Bounds on the magnetization of the Hubbard model on the triangular tube at n = 1

Spin-½ electrons move on an infinite one-dimensional lattice with sites A, B and C in each cell. Each cell's bonds, with the far end's cell offset in brackets, are of two types:
  α (legs): A–A(1), B–B(1), C–C(1)
  β (rungs): A–B, A–C, B–C
Each site has four bonds.

  H = −Σ_bonds t T_ij + Σ_sites U d_i,

with T_ij = Σ_σ (c†_iσ c_jσ + h.c.), n_i = n_i↑ + n_i↓ and d_i = n_i↑ n_i↓. Here t = 1 and U = 3. There is n = 1 electron per site. Let m be twice the total Sᶻ per site, and e(m) the lowest energy per site at that m. How large can m be in a ground state, with and without a field term −b m?

Bounds are rounded outwards (lower ones down, upper ones up), the lines' intercepts down and trial values Φ up. Percentages come from the printed numbers, and the percentage of saturation is rounded up.

Lower bounds come from Anderson's argument. In a symmetry-averaged state equivalent terms have equal means, so one cell of H − μ Σ n_i − 2bSᶻ has the same mean as any cluster operator h with the same total coefficient for each type of term. That mean is at least the lowest level of h over all particle numbers. All sites are equivalent. The coefficients are optimized on the sites A0 B0 C0 A1, and then on A0 B0 C0 A1 B1 C1 A2, there with T_ij and S_i·S_j allowed on further pairs (S_i the spin at i), in 4 s a point. Sites are named by position, so B1 is site B of cell 1. Upper bounds are from matrix-product states of bond dimension up to 56. The gap between the two is given relative to the energy 0.942 that the lowest trial state gains over uncorrelated sites, filled at random so as to minimize just the on-site terms. These have energy 0.

At m = 1/9, with sites numbered from 1 as listed, the coefficients on four sites, at μ = 1.34 and b = 0.23, round to
  h = −3 T_14 − 2.84(T_12 + T_13)/2 − 0.16 T_23 + 6.47 d_1 + 2.53 d_4 − 2.96 n_1 − 0.31(n_2 + n_3)/2 − 0.75 n_4 − 1.24 Sᶻ_1 − 0.14 Sᶻ_4.
With 0, 1, 2, … electrons the lowest levels are about 0.00, −6.02, −9.19, −9.415, −9.414, −9.409, −9.404, −5.65, 0.96. The proved minimum gives e ≥ [−9.4150 + 1.34 × 3 + 0.23 × 1/3]/3 ≥ −1.773. A separate certificate, not shown, has less rounded coefficients, and its own minimum over all particle numbers gives −1.772.

At m = 7/9, the coefficients on four sites, at μ = 1.24 and b = 2.52, round to
  h = −3 T_14 − 2.1(T_12 + T_13)/2 − 0.9 T_23 + 5.34 d_1 + 1.84(d_2 + d_3)/2 + 1.82 d_4 − 2.39 n_1 − 0.26(n_2 + n_3)/2 − 1.07 n_4 − 6.55 Sᶻ_1 − 3.98(Sᶻ_2 + Sᶻ_3)/2 − 4.59 Sᶻ_4.
The levels are about 0.00, −7.98, −10.38, −11.241, −11.282, −11.14, −9.38, −6.69, 1.56. The proved minimum gives e ≥ [−11.2822 + 1.24 × 3 + 2.52 × 7/3]/3 ≥ −0.561.

The table's other lower bounds, including all those on 7 sites, come from separate certificates that are not shown. Unless stated otherwise, what follows uses the better lower bound in each row. Full polarization is m = 1. Each certificate holds at every m, as a line of slope b below e(m).
m | lower bound, 4 sites | lower bound, 7 sites | upper bound | gap | the better bound's line
0 | −1.784 | −1.195 | −0.942 | 27% | −1.195
1/9 | −1.772 | −1.192 | −0.932 | 28% | −1.199 + 0.06m
1/3 | −1.558 | −1.116 | −0.886 | 24% | −1.334 + 0.654m
5/9 | −1.121 | −0.893 | −0.746 | 16% | −1.631 + 1.327m
2/3 | −0.841 | −0.740 | −0.626 | 12% | −1.732 + 1.488m
7/9 | −0.561 | −0.517 | −0.451 | 7.0% | −2.323 + 2.322m
The fully polarized state is a single product state, with e(1) = 0 exactly.

Without a field, no line may lie above a trial energy at the ground state's m. Here the state with m = 0 reaches −0.942, so m ≤ (−0.942 + 1.631)/1.327 ≤ 0.52. That is 52% of saturation at most. By convexity and spin reversal e(0) is the minimum, so full polarization costs at least 0.000 + 0.942 = 0.942 and at most 0.000 + 1.195 = 1.195 per site. To beat the state with m = 7/9, saturation needs b ≥ (0.000 + 0.451)/(2/9) ≥ 2.029.

In a field, m minimizes e − bm. A line a + sm and a trial value Φ of e − bm then require a + (s − b)m ≤ Φ.
  At b = 0.5 the state with m = 1/3 reaches −1.052, so m ≤ (−1.052 + 1.732)/(1.488 − 0.5) ≤ 0.69.
  At b = 0.9 the state with m = 5/9 reaches −1.246, so m ≥ (−1.246 + 1.195)/(0 − 0.9) ≥ 0.05 and m ≤ (−1.246 + 2.323)/(2.322 − 0.9) ≤ 0.76.
  At b = 1.4 the state with m = 2/3 reaches −1.559, so m ≥ (−1.559 + 1.334)/(0.654 − 1.4) ≥ 0.30 and m ≤ (−1.559 + 2.323)/(2.322 − 1.4) ≤ 0.83.
  At b = 1.9 the state with m = 7/9 reaches −1.928, so m ≥ (−1.928 + 1.631)/(1.327 − 1.9) ≥ 0.51 and m ≤ (−1.928 + 2.323)/(2.322 − 1.9) ≤ 0.94.

Convexity also brackets the field that holds a given m between chords (lower limits under 0.01 are left out):
  m = 1/9: b ≤ (−0.746 + 1.192)/(4/9) ≤ 1.01
  m = 1/3: b ≤ (−0.626 + 1.116)/(1/3) ≤ 1.47
  m = 5/9: b ≥ (−0.893 + 0.942)/(5/9) ≥ 0.08 and b ≤ (−0.451 + 0.893)/(2/9) ≤ 1.99
  m = 2/3: b ≥ (−0.740 + 0.886)/(1/3) ≥ 0.43 and b ≤ (0.000 + 0.740)/(1/3) ≤ 2.22
  m = 7/9: b ≥ (−0.517 + 0.746)/(2/9) ≥ 1.03 and b ≤ (0.000 + 0.517)/(2/9) ≤ 2.33